Lowest subband of a wire of L-shaped section with 500 meV barriers

In this cross-section the outer rectangles reach to infinity. The inner columns are 6 and 5 nm wide, and the inner rows, from the top, 6 and 3 nm high.

  1    2    3    4
  5   [6]   7    8
  9  [10] [11]  12
 13   14   15   16

Brackets mark the well material, with V = 0 and effective mass m = 0.04. Elsewhere V = 500 meV and m = 0.08. Bound the lowest level E of −∇·c∇ + V in the plane, where c = (38.1/m) meV·nm². Where is the coarse lower bound's slack?

Bounds are rounded outwards (lower ones down, upper ones up). Gaps come from the printed bounds.

In meV and nm, c = 952.5 in the well and 476.3 outside. Motion along any one column or row costs at least that line's one-dimensional lowest level ε.

line | well widths | ε ≥
column 1, 5, 9, 13 | no well | 500
column 2, 6, 10, 14 | 9 nm | 57
column 3, 7, 11, 15 | 3 nm | 207
column 4, 8, 12, 16 | no well | 500
row 1, 2, 3, 4 | no well | 500
row 5, 6, 7, 8 | 6 nm | 97.8
row 9, 10, 11, 12 | 11 nm | 42.6
row 13, 14, 15, 16 | no well | 500

With ε as the potential along the other axis, and the smaller c throughout, the adiabatic bound is E ≥ 115.3 by columns and 118.5 by rows. Hard walls around a 6×9 nm rectangle give E ≤ 952.5×13π²/324 ≤ 377.2, already a bound state.

Hersch's method gives each shared border its own number p, and adds p∫ψ² over that border to the energy on one side and −p∫ψ² on the other, which changes nothing in total. Each rectangle then separates into intervals with these Robin coefficients at their ends (c∂ψ/∂n + pψ = 0), and E is at least the lowest rectangle's level. The table gives each interval's two coefficients and its ground state, with rounded constants and coordinates measured within the rectangle, and adds up the exact levels, each rounded down.

rectangle | x ends: ground state | y ends: ground state | level ≥
1 | (open, −295): exp(0.619x) | (−285, open): exp(−0.598y) | 500 − 182.8 − 170.6 = 146.6
2 | (295, 370): sin(0.363(6−x) + 0.44) | (−445, open): exp(−0.934y) | 500 + 62.6 − 415.9 = 146.7
3 | (−370, 410): sinh(0.777(5−x) + 1.5) | (−180, open): exp(−0.378y) | 500 − 287.5 − 68.1 = 144.4
4 | (−410, open): exp(−0.861x) | (−45, open): exp(−0.0945y) | 500 − 353.0 − 4.3 = 142.7
5 | (open, −430): exp(0.903x) | (50, 285): sin(0.258(6−y) + 0.41) | 500 − 388.3 + 31.7 = 143.4
6 | (430, 370): cos(0.311x − 0.97) | (55, 445): sin(0.228(6−y) + 0.45) | 91.9 + 49.3 = 141.2
7 | (−370, 120): cosh(0.777(5−x) + 0.34) | (−180, 180): exp(−0.378y) | 500 − 287.8 − 68.1 = 144.1
8 | (−120, open): exp(−0.252x) | (−395, 45): cosh(0.829(6−y) + 0.11) | 500 − 30.3 − 327.7 = 142.0
9 | (open, −430): exp(0.903x) | (300, −50): sin(0.265y + 0.40) | 500 − 388.3 + 33.4 = 145.1
10 | (430, 180): sin(0.272x + 0.54) | (430, −55): sin(0.273y + 0.54) | 70.6 + 70.9 = 141.5
11 | (−180, 495): sinh(0.145(5−x) + 0.29) | (415, 180): cos(0.413y − 0.81) | −20.0 + 162.8 = 142.8
12 | (−495, open): exp(−1.04x) | (285, 395): cos(0.585y − 0.80) | 500 − 514.5 + 162.7 = 148.2
13 | (open, −280): exp(0.588x) | (open, −300): exp(0.630y) | 500 − 164.7 − 189.0 = 146.3
14 | (280, 65): sin(0.269x + 0.43) | (open, −430): exp(0.903y) | 500 + 34.3 − 388.3 = 146.0
15 | (−65, 295): sin(0.0815(5−x) + 0.13) | (open, −415): exp(0.871y) | 500 + 3.1 − 361.7 = 141.4
16 | (−295, open): exp(−0.619x) | (open, −285): exp(0.598y) | 500 − 182.8 − 170.6 = 146.6

Hence E ≥ 141.2, set by rectangle 6. Subdividing tightens this. Each row below uses the optimal p on its grid for the lower bound, and Rayleigh–Ritz with piecewise biquadratic functions for the upper one. Those end in exponential tails.

parts per inner side | per open side | numbers p | lower | upper | gap/upper | time
1 | 1 | 24 | 141.8 | 146.3 | 3.1% | 5 ms
2 | 2 | 112 | 143.2 | 144.9 | 1.2% | 10 ms
4 | 4 | 480 | 143.89 | 144.32 | 0.30% | 40 ms
8 | 8 | 1984 | 144.110 | 144.209 | 0.069% | 0.2 s
16 | 17 | 8580 | 144.172 | 144.199 | 0.019% | 1.0 s

Against 144.199, the adiabatic 118.5 is 18% too low, Hersch's 141.2 is 2.1% too low, and the hard-wall value is 2.62 times as high.

With undivided rectangles, the best p makes all 16 levels equal, and their Lagrange multipliers act as probabilities. On the best trial state the 16 inequalities have a total slack of 144.199 − 141.8 ≈ 2.4. The shares, uncertified, are:

rectangle | multiplier | trial probability | slack
6 | 57.4% | 58.3% | 8.3%
10 | 24.9% | 25.5% | 11.9%
11 | 7.2% | 5.4% | 16.6%
7 | 3.1% | 3.5% | 55.8%
5 | 2.3% | 2.3% | 0.2%
14 | 1.9% | 1.9% | 0.9%
2 | 1.3% | 1.3% | 1.2%
9 | 0.8% | 0.9% | 0.3%
15 | 0.8% | 0.6% | 0.2%
13 | 0.1% | 0.1% | 0.8%
1 | 0.1% | 0.1% | 0.7%
3 | <0.1% | 0.1% | 2.1%
8 | <0.1% | <0.1% | 0.8%
the other three together | 0.1% | 0.1% | 0.3%
sum as rounded | 100.0% | 100.1% | 100.1%